Two-dimensional OH⁸⁺ at a bond length of 0.6, odd in x: finding a lower bound with a short, complete proof

An electron moves in the xz plane around two fixed nuclei on the z axis: A, of charge 8, at z = −0.3, and B, of charge 1, at z = 0.3. Its distances are a from A and b from B. E is the lowest level that is odd in x. In atomic units, without the constant Coulomb energy between A and B,
  H = −∇²/2 + V, with V = −8/a − 1/b.
A large variational calculation gives E ≈ −15.7895 (computed), and the continuum for this symmetry starts at 0. The task is to prove a lower bound without a basis set.

Use the elliptic coordinates λ = 5(a + b)/3 and μ = 5(a − b)/3, and let p = λ² − μ², so that λ ≥ 1, −1 ≤ μ ≤ 1 and V = 70μ/(3p) − 30λ/p. The lowest state is unique and has no nodes beyond those that its symmetry forces, so it is χ times a function of λ and μ, where χ = x. As ∇²χ = 0, ∇²(χf) = χΔf, where Δf = ∇²f + 2∇χ·∇f/χ. Then
  |∇λ|² = 100(λ² − 1)/(9p), |∇μ|² = 100(1 − μ²)/(9p), ∇λ·∇μ = 0, Δλ = 100λ/(3p), Δμ = −100μ/(3p).

The local energy of φ = χ exp(−S) is
  W = Hφ/φ = V + ΔS/2 − |∇S|²/2.
For any state ψ of this form, integration by parts gives ⟨ψ|H − W|ψ⟩ = ∫|∇ψ − ψ∇φ/φ|²/2 ≥ 0, so E ≥ inf W (Barta's inequality). Here S must be finite inside the region. It may have cusps, but no kink across a line, which would add a delta function to W. To be checked by hand, the proof must be short, so allow at most 25 terms in the numerator of W minus a constant, as one fraction in λ and μ. Limits are for ε → 0⁺. Proved bounds are rounded outwards.

A beam search adds simple terms to S one at a time, within that limit, with constants sized from the variational calculation. At each step it keeps up to three forms of S, judged by their gap to the computed E and the length of the numerator, and in all it tries about 110. The steps below retrace the winning form, and show in hindsight that all but the last fall short of the final bound. Each new term is compared with others that are picked afterwards, from those that do clearly worse, or from the best few of those that are too long for the search.

Start with S = αλ + βμ, for which
  W = −50α²(λ² − 1)/(9p) − 50β²(1 − μ²)/(9p) + 10(5α − 9)λ/(3p) + 10(7 − 5β)μ/(3p).
A search over simple configurations finds a few that bound inf W from above.
  At λ = 1, μ = ε − 1 (at A), εW tends to C₁ = 25α/3 + 25β/3 − 80/3, which must not be negative.
  At λ = 2, μ = 1 (on the axis, 0.30 from B), W is W₁ = −50α²/9 + 100α/9 − 50β/9 − 110/9.
So inf W ≤ W₁ + 2C₁/3 = −50α²/9 + 50α/3 − 30 = −35/2 − 25(2α − 3)²/18. Whatever the coefficients, that is at most −17.5.

Some candidates for a term γf, with all the coefficients optimized (computed):
  f | terms in the numerator | best γ | inf W
  ln(1 + λ + μ) | 15 | no gain (meaning under about 1% of what is left to gain)
  μ⁴/λ² | 15 | −0.12 | −16.72
  μ²/(1 + μ²) | 21 | −0.25 | −16.41
  ln(2 − μ) | 11 | 0.54 | −15.87
  λμ | 7 | no gain
The winning form has f = ln(2 − μ), for which Δf = (300μ/(2 − μ) − 100(1 − μ²)/(2 − μ)²)/(9p), so that S = αλ + βμ + γ ln(2 − μ) and
  W = −50α²(λ² − 1)/(9p) + 10(5α − 9)λ/(3p) + 10(7 − 5β)μ/(3p) + 50γμ/(3p(2 − μ)) − 50γ(1 − μ²)/(9p(2 − μ)²) − 50(1 − μ²)(β − γ/(2 − μ))²/(9p).
A search over simple configurations finds a few that bound inf W from above.
  At λ = 1.5, μ = −2/3 (0.25 from A), W is W₁ = −50α²/13 − 200β²/117 + 50βγ/39 − 25γ²/104 + 180α/13 + 80β/13 − 265γ/104 − 436/13.
  At λ = 2, μ = 2/3 (0.40 from B), W is W₂ = −75α²/16 − 125β²/144 + 125βγ/96 − 125γ²/256 + 75α/8 − 25β/8 + 475γ/256 − 25/2.
So inf W ≤ 7W₁/8 + W₂/8 = −6575α²/1664 − 24025β²/14976 + 4275βγ/3328 − 7225γ²/26624 + 11055α/832 + 4155β/832 − 53185γ/26624 − 6429/208, which is concave. Whatever the coefficients, that is at most −15.851.

Some candidates for a term δf, with all the coefficients optimized (computed):
  f | terms in the numerator | best δ | inf W
  ln(λ) | 17 | −0.036 | −15.811
  1/(2 + μ) | 23 | 0.0066 | −15.862
  ln(1 + λ) | 16 | −0.11 | −15.802
  μ²/(1 + λ) | 31 | 0.018 | −15.857
The winning form has f = ln(1 + λ), for which Δf = (300λ/(1 + λ) − 100(λ² − 1)/(1 + λ)²)/(9p), so that S = αλ + βμ + γ ln(2 − μ) + δ ln(1 + λ).
The optimum has α ≈ 1.69, β ≈ 1.75, γ ≈ 0.531 and δ ≈ −0.107. To leave room to round the coefficients, aim for E ≥ −15.804. No short proof of that is found, nor of E ≥ −15.807, so settle for E ≥ −15.81.

Round the coefficients to fractions one at a time, optimizing the rest again. Repeat with larger denominators, and keep the shortest proof found. With S = 1.686λ + 1.748μ + 0.532 ln(2 − μ) − 0.108 ln(1 + λ),
  p(V + 15.81) = 1581λ²/100 − 30λ + 70μ/3 − 1581μ²/100
  pΔS/2 = 281λ/10 − 9λ/(5(1 + λ)) + 3(λ² − 1)/(5(1 + λ)²) − 437μ/15 + 133μ/(15(2 − μ)) − 133(1 − μ²)/(45(2 − μ)²)
  p|∇S|²/2 = 50(843/500 − 27/(250(1 + λ)))²(λ² − 1)/9 + 50(1 − μ²)(437/250 − 133/(250(2 − μ)))²/9
The variables separate, as p(W + 15.81) = F + G with
  F = −19λ/10 + 1581λ²/100 − 9λ/(5(1 + λ)) + 3(λ² − 1)/(5(1 + λ)²) − 50(843/500 − 27/(250(1 + λ)))²(λ² − 1)/9
  G = −29μ/5 − 1581μ²/100 + 133μ/(15(2 − μ)) − 133(1 − μ²)/(45(2 − μ)²) − 50(1 − μ²)(437/250 − 133/(250(2 − μ)))²/9
Numerically, F is lowest near λ = 1.12, at 13.00866, and G near μ = −0.67, at −13.00835. As p > 0, it is enough to prove F ≥ 13.0085 and G ≥ −13.0085.
Clearing the denominators of F,
  N = 10000(1 + λ)(F − 13.0085) = 2253 − 3811λ + 1410λ² + 178λ³
Put λ = 1 + w, with w ≥ 0. Then
  N = 30 − 457w + 1944w² + 178w³
Rounding each coefficient down gives N ≥ 10Q, where
  Q = 3 − 46w + 190w² + 17w³
    Its terms come closest to cancelling near w = 0.12, so try simple squares, including some that are small there, and choose among them by linear programming:
    = 23(1 − 8w)²/8 + 1/8 + 6w² + 17w³
Clearing the denominators of G,
  M = 90000(2 − μ)²(13.0085 + G) = 24412 + 6012μ − 99939μ² − 11472μ³ + 104852μ⁴
Put μ = 2v − 1, with 0 ≤ v ≤ 1. Then
  M = 34785 − 495868v + 2254356v² − 3447040v³ + 1677632v⁴
    Its terms come closest to cancelling near v = 0.86, so try simple squares, including some that are small there, and choose among them by linear programming:
    = 951(6 − 43v + 42v²)² + 955(1 − 5v)²(1 − v)/2 + 10(1 − v²)(7 + 10v) + 3/2 + v/2 + 21v²/2 + 19v³/2 + 68v⁴
In the final forms, every term is a product of squares and of factors that are nonnegative in the allowed ranges, so W ≥ −15.81 everywhere, and E ≥ −15.81.